A particle in a convex hexagon

The vertices are A(0, 0), B(2, 0), C(3, 1), D(2, 3), E(1, 3) and F(0, 1). Bound the lowest eigenvalue λ of the continuum −∇² with hard walls.

Bounds are rounded outwards (lower ones down, upper ones up), and mean energies are rounded up. Gaps and errors come from the printed bounds.

Each side has a linear function d that vanishes on it, and a point's distance from it is d/|∇d|.

side | function | length | value at (3/2, 3/2) | length/distance
AB | d₁ = y | 2 | 3/2 | 4/3
BC | d₂ = y + 2 − x | √2 | 2 | 1
CD | d₃ = 7 − 2x − y | √5 | 5/2 | 2
DE | d₄ = 3 − y | 1 | 3/2 | 2/3
EF | d₅ = 2x + 1 − y | √5 | 5/2 | 2
FA | d₆ = x | 1 | 3/2 | 2/3

The area is S = 6.5, the perimeter P = 9.88635, and the last column adds up to Q = 7.6667. As 4d₂ + d₃ + 3d₅ = 18, the inradius is R ≤ 18/(4√2 + √5 + 3√5) ≤ 1.233. With j = 2.4048255… the first zero of J₀, the classical inequalities for convex regions give:

name | inequality | bound
Hersch | λ ≥ (π/2R)² | 1.622
Makai | λ ≥ (πP/4S)² | 1.427
Faber–Krahn | λ ≥ πj²/S | 2.795
Pólya–Szegő | λ ≤ j²Q/2S | 3.411
Pólya | λ ≤ (πP/2S)² | 5.709

Next, |∇ψ|² = (1/10)(∂xψ + 3∂yψ)² + (1/10)(3∂xψ − ∂yψ)². The longest chords in these directions are 1×(1, 3) (between E and A) and (6/7)×(3, −1) (between C and (3/7, 13/7)). On a chord t×v, the squared derivative along v costs at least π²/t², so λ ≥ π²(1/10 + 49/360) ≥ 2.330.

Barta's bound is the infimum of −∇²φ/φ for a positive φ. With φ = d₁^0.8 d₂^0.3 d₃^0.8 d₄^0.5 d₅^0.8 d₆^0.2 that ratio is

0.16/d₁² + 0.42/d₂² + 0.8/d₃² + 0.25/d₄² + 0.8/d₅² + 0.16/d₆² − 0.48/(d₁d₂) + 1.28/(d₁d₃) + 0.8/(d₁d₄) + 1.28/(d₁d₅) − 0.48/(d₂d₃) + 0.3/(d₂d₄) + 1.44/(d₂d₅) + 0.12/(d₂d₆) − 0.8/(d₃d₄) + 3.84/(d₃d₅) + 0.64/(d₃d₆) − 0.8/(d₄d₅) − 0.64/(d₅d₆).

Exact Bernstein coefficients on 14 triangles show it to be at least 1.99. At (1.5, 1.4), where d = (1.4, 1.9, 2.6, 1.6, 2.6, 1.5), it is 2.002. This bound is below Faber–Krahn's.

Crouzeix–Raviart elements prove λ₂ ≥ 6.80, so Temple's bound is mean − variance/(6.80 − mean). The trial states are d₁d₂d₃d₄d₅d₆ times a polynomial. The mean energy and variance below belong to the polynomial that is best for Temple, and Rayleigh's upper bound has its own.

degree | terms | mean | variance | Temple | Rayleigh | gap/Rayleigh | time
0 | 1 | 3.1725 | 2.854 | 2.385 | 3.1725 | 25% | 7 ms
1 | 3 | 3.217 | 2.87 | 2.415 | 3.141 | 23% | 8 ms
2 | 6 | 3.388 | 2.515 | 2.650 | 3.094 | 14% | 9 ms
4 | 15 | 3.536 | 2.272 | 2.839 | 3.072 | 7.6% | 20 ms
6 | 28 | 3.620 | 2.233 | 2.917 | 3.067 | 4.9% | 30 ms
8 | 45 | 3.639 | 2.15 | 2.958 | 3.0645 | 3.5% | 40 ms

Lehmann–Goerisch with 596 quintic finite-element functions gives 3.062675 ≤ λ ≤ 3.062679. Measured from the latter, Temple's error at degree 8 is about 57 times Rayleigh's. At F, with 153.4°, ψ grows as r^1.17, but these polynomials as r².